Stretching zero-point energy of 1,2,4-pentatriene

Consider the 6 bonds to hydrogen of 1,2,4-pentatriene (SMILES C=C=CC=C), with the dihedral C–C–C–C near 180°, leaving out all other motion: 1 and 2 are C–H (1.097 Å, a = 1.94 Å⁻¹); 3 is C–H (1.099 Å, a = 1.94 Å⁻¹); 4 is C–H (1.096 Å, a = 1.92 Å⁻¹); 5 is C–H (1.095 Å, a = 1.92 Å⁻¹); 6 is C–H (1.093 Å, a = 1.91 Å⁻¹). With Δrᵢ a bond's extension and aᵢ its Morse parameter, let xᵢ = aᵢΔrᵢ ∈ ℝ, pᵢ = −i∂/∂xᵢ and yᵢ = 1 − exp(−xᵢ). Wilson's kinetic matrix and B3LYP/def2-SVP force constants, rounded and without couplings under 0.4%, give symmetric matrices g and f. In cm⁻¹, H = p·gp + y·fy, with

p·gp = 68.2(p₁² + p₂² + p₃²) + 66.8(p₄² + p₅²) + 66.1p₆² − 4.8p₁p₂ − 4.7p₅p₆,
y·fy = 36500(y₁² + y₂²) + 36000y₃² + 37500y₄² + 38000y₅² + 38900y₆² + 470y₁y₂.

Bound its lowest eigenvalue E. All claims are about this model, not about experiment.

Bounds, including any figure marked "at least", are rounded outwards (lower ones down, upper ones up); within lower bounds, ε and d·η/2 are rounded up, and the bonds' energies down. The percentages below come from the printed numbers.

Uncoupled, each bond would be a Morse oscillator with energy √(gᵢᵢfᵢᵢ) − gᵢᵢ/4, in all 2·1560.7016 + 1549.8578 + 1566.0192 + 1576.5357 + 1586.9992 = 9400.8151. Since |2gᵢⱼpᵢpⱼ| ≤ ε(gᵢᵢpᵢ² + gⱼⱼpⱼ²) for ε = |gᵢⱼ|/√(gᵢᵢgⱼⱼ), and likewise for f, paying for the cross terms leaves the shares (0.964, 0.964, 1, 1, 0.964, 0.964) of the gᵢᵢ and (0.993, 0.993, 1, 1, 1, 1) of the fᵢᵢ. So E ≥ 2·1527.22 + 1549.85 + 1566.01 + 1548.19 + 1558.46 = 9276.95, and with one quantum in bond 1 the next level is at least 12232.78.

Completing a square with any vector field F(x) gives p·gp ≥ div F − F·g⁻¹F. Take F = N(y − η) for a matrix N with diagonal d, so that div F = Σdᵢ(1 − yᵢ), and put η = f⁻¹d/2. What remains is a quadratic form, and

E ≥ tr N − d·η/2 whenever f − Nᵀg⁻¹N ⪰ 0.

For N = diag(1554.7, 1554.7, 1566.9, 1582.7, 1564.7, 1575) that matrix has the pivots 1010, 2.15, 0.358, 0.909, 1300, 1.19, and E ≥ 9398.7 − 98.70. The choice N = √(gf) makes the matrix vanish. Its trace is half the sum of the harmonic frequencies 3109.4, 3133.8, 3138.8, 3165.4, 3200.2, 3253.7, which before their rounding is at least 9500.7063. It has d = (1577.41, 1577.41, 1566.91, 1582.72, 1592.98, 1603.28) and η = (0.0215, 0.0215, 0.0218, 0.0211, 0.0210, 0.0206), whose unrounded values give d·η/2 ≤ 100.8318.

From above, take the product of exp(−bᵢ(1 − mᵢ)xᵢ + bᵢyᵢ), with b = (23.13, 23.13, 22.98, 23.69, 23.85, 24.26) and means ⟨y⟩ = m = (0.0215, 0.0215, 0.0218, 0.0211, 0.021, 0.0206). Its energy is 4649.77 (kinetic) + 4650.23 (variances) + 101.03 (m·fm). Ritz's method multiplies it by polynomials in y. Each distance below is to the best opposite bound, 9399.882967 or 9399.882968, relative to the anharmonic correction 100.8318.

method | bound | distance | time
N diagonal | ≥ 9300.00 | 99% | 20 ms
N on bonds that meet (10 entries) | ≥ 9399.8745 | 0.0084% | 30 ms
N full (36 entries) | ≥ 9399.8745 | 0.0084% | 8 ms
degree 0 (1 function) | ≤ 9401.1 | 1.2% | 30 ms
degree 2 (28 functions) | ≤ 9399.900 | 0.017% | 30 ms
degree 4 (210 functions) | ≤ 9399.882984 | 1.7×10⁻⁵% | 50 ms
degree 6 (924 functions) | ≤ 9399.882968 | 9.9×10⁻⁷% | 60 ms

Temple's inequality, with the variance 0.001132 at degree 6 and the next level's bound 12232.78, gives E ≥ 9399.882967. That beats the full N. So 9399.882967 ≤ E ≤ 9399.882968 for 1,2,4-pentatriene, and the uncoupled value is too high by at least 0.93.

Forcing some entries of N to zero, and maximizing its trace again, shows what the 5 kinds of pair with the largest |NᵢⱼNⱼᵢ| are worth; the loss is the fall in the lower bound. Couplings are relative to the geometric mean of the diagonal, and the correlation of the y's is the Ritz state's.

pairs | bonds | in g | in f | correlation | loss
(5,6) | C–H, C–H | −0.035 | 0 | −0.018 | 55
(1,2) | C–H, C–H | −0.035 | 0.006 | −0.021 | 44
(1,3) (2,3) | C–H, C–H | 0 | 0 | 0.000 | <0.3
(1,4) (2,4) | C–H, C–H | 0 | 0 | 0.000 | <0.3
(1,5) (2,5) | C–H, C–H | 0 | 0 | −2×10⁻¹¹ | <0.3

For other masses, recalculate the full N, and the Ritz value at degree 6 with b and m adapted to the new g. A deuteron on bond 1 makes g₁₁ = 36.75 and 8987.8038 ≤ E ≤ 8987.8134. A deuteron on bond 3 makes g₃₃ = 36.75 and 8991.0466 ≤ E ≤ 8991.0551. A deuteron on bond 4 makes g₄₄ = 35.99 and 8986.5914 ≤ E ≤ 8986.6000. A deuteron on bond 5 makes g₅₅ = 35.99 and 8983.5120 ≤ E ≤ 8983.5217. A deuteron on bond 6 makes g₆₆ = 35.61 and 8980.6473 ≤ E ≤ 8980.6571. In this model deuterium therefore prefers bond 6 (C–H), by at least 2.8 cm⁻¹.

Gaps and ratios use the printed bounds unless stated. Intermediate decimals and uncertified values are each rounded from full precision. The final lower bound is from Temple's inequality.